Electrons at fillings 1/4, 2/5 and 4/7 of graphene's N = 3 Landau level, with softened Coulomb repulsion

Spin-polarized electrons on the infinite plane are confined to graphene's N = 3 Landau level, with ν particles per flux quantum. Lengths are in magnetic lengths ℓ, and energies in e²/ℓ. The Coulomb law is softened over a length 2. The pair potential is v(r) = 1/√(r² + 4), with transform v̂(k) = 2π exp(−2k)/k. The level's form factor is F = 1 − (5/4)x + (1/4)x² − (1/96)x³, with x = k². We bound ε, the least interaction energy per particle less the uniform mean field, in this projected model.

Bounds are rounded outwards: lower ones and their terms down, and upper ones (the trial states' energies) up. Gaps and percentages come from the printed numbers.

The guiding centres Rⱼ have a structure factor s = ⟨|Σⱼ exp(ik·Rⱼ)|²⟩/N ≥ 0, averaged over angles and without the mean density's peak. Write x = k² and [f] = ∫s f exp(−x/2) dx. A particle has on average aₘ = 2ν − 2(−1)ᵐ + [Lₘ] ≥ 0 partners of relative angular momentum m, with Laguerre's Lₘ(x). The statistics make aₘ = 0 for even m. Pairs of holes can't be negative in number either, so aₘ ≥ 8 − 4/ν for odd m. With U = (1 − (5/4)x + (1/4)x² − (1/96)x³)² v̂/(4π), ε = ε₀ + [U]/2, where ε₀ = −½∫U exp(−x/2) dx = −0.145090, rounded down. Since s ≥ 0, any W ≤ U has [W] ≤ [U]. A certificate is a W whose moment the constraints bound from below. Interval arithmetic proves each inequality for all x > 0.

Those are the pair constraints. For three-fermion operators O, ⟨O†O + OO†⟩ ≥ 0 gives matrix conditions on the same unknowns. T2 is for a pair with odd m and a hole with angular momentum j about it, up to some m + j. Its diagonal is aₘ/4 + [ψ] ≥ 1, where ψ = 2(i!/(i + l)!) xˡ Lᵢ⁽ˡ⁾(x)² exp(−x/2), i = min(m, j) and l = |m − j|. T1 is for three particles, up to some total angular momentum, and starts with 3a₁ + a₃ ≥ 16 − 16/(3ν).

ν = 1/4.
W = 0.001001L₀ + 0.000136L₂ + 0.000452L₃ + 0.000544L₄ + 0.000465L₅ + 0.000258L₆ + 0.0001L₇ = 0.002956 − 0.008377x + 0.015376x²/2 − 0.015938x³/6 + 0.010239x⁴/24 − 0.004113x⁵/120 + 0.000958x⁶/720 − 0.0001x⁷/5040 ≤ U

x | 0.5 | 1 | 2 | 4.5 | 7 | 10.4 | 15
U | 0.03271 | 0.00001 | 0.00711 | 0.00089 | 0.00082 | 0.00271 | 0.00062
W | 0.00038 | 4×10⁻⁶ | 0.00152 | 0.00089 | −0.00163 | 0.00267 | −0.02192

So [W] = 0.001844 − 0.005912ν + 0.000452a₃ + 0.000465a₅ + 0.0001a₇, and ε ≥ −0.14509 + 0.00018 = −0.14491.

ν = 2/5. No short certificate was found that gains much.

ν = 4/7. No short certificate was found that gains much.

Upper bounds come from Hartree–Fock states. Uniform occupation gives νε₀, and each density wave adds its direct energy less its exchange.

State | ν = 1/4 | ν = 2/5 | ν = 4/7
uniform occupation | −0.0362 | −0.0580 | −0.08290
stripes | −0.1319 (period 6.9) | −0.1367 (period 6.7) | −0.13925 (period 6.7)
triangular Wigner crystal | −0.1369 | −0.1378 | −0.13981 (of holes)
triangular crystal of 2-particle bubbles | −0.1390 | −0.1383 | −0.13997 (of holes)
triangular crystal of 3-particle bubbles | −0.1332 | −0.1396 | −0.14098 (of holes)
triangular crystal of 4-particle bubbles | −0.1196 | −0.1382 | −0.14048 (of holes)
triangular crystal of 5-particle bubbles | −0.1008 | −0.1339 | −0.13828 (of holes)

Optimized lower bounds follow, first from the pair constraints up to a given m, and last with one group of them left out.

Constraints | ν = 1/4 | ν = 2/5 | ν = 4/7 | Time
s ≥ 0 alone | −0.1451 | −0.1451 | −0.14509 | –
m ≤ 1 | −0.1451 | −0.1451 | −0.14509 | 0.1 s
m ≤ 3 | −0.1451 | −0.1451 | −0.14509 | 0.1 s
m ≤ 5 | −0.1451 | −0.1451 | −0.14509 | 0.1 s
m ≤ 7 | −0.1450 | −0.1451 | −0.14509 | 0.1 s
m ≤ 11 | −0.1449 | −0.1451 | −0.14508 | 0.2 s
m ≤ 15 | −0.1448 | −0.1451 | −0.14508 | 0.3 s
m ≤ 19 | −0.1448 | −0.1451 | −0.14508 | 0.3 s
pairs and T1 to 15 | −0.1448 | −0.1450 | −0.14498 | 0.3 s
pairs and T2 to 4 | −0.1448 | −0.1451 | −0.14508 | 0.2 s
pairs and T2 to 10 | −0.1446 | −0.1448 | −0.14482 | 0.7 s
pairs and T1 to 15 and T2 to 16 | −0.1446 | −0.1447 | −0.14477 | 2.0 s
m ≤ 19 without the statistics' zeros | −0.1448 | −0.1451 | −0.14509 | –
m ≤ 19 without aₘ ≥ 0 | −0.1451 | −0.1451 | −0.14508 | –
m ≤ 19 without hole pairs | – | – | −0.14509 | –

With gaps relative to the best trial state's gain over uniform occupation:
At ν = 1/4, −0.1446 ≤ ε ≤ −0.1390 (5.4%); T1 and T2 close 3.4% of the gap that pairs leave.
At ν = 2/5, −0.1447 ≤ ε ≤ −0.1396 (6.3%); T1 and T2 close 7.3% of the gap that pairs leave.
At ν = 4/7, −0.14477 ≤ ε ≤ −0.14098 (6.5%); T1 and T2 close 7.6% of the gap that pairs leave.

The first amplitudes at the relaxations' optima are uncertified, and 0 means under 0.0005. They're left out for ν = 2/5 and ν = 4/7.

m | 1 | 3 | 5 | 7
pseudopotential Vₘ | 0.255 | 0.224 | 0.200 | 0.179
ν = 1/4: aₘ with pair constraints | 1.01 | 0 | 0 | 0
with T1 and T2 | 0.94 | 0 | 0 | 0.28
in the best trial state | 1.00 | 0.05 | 0.28 | 0.75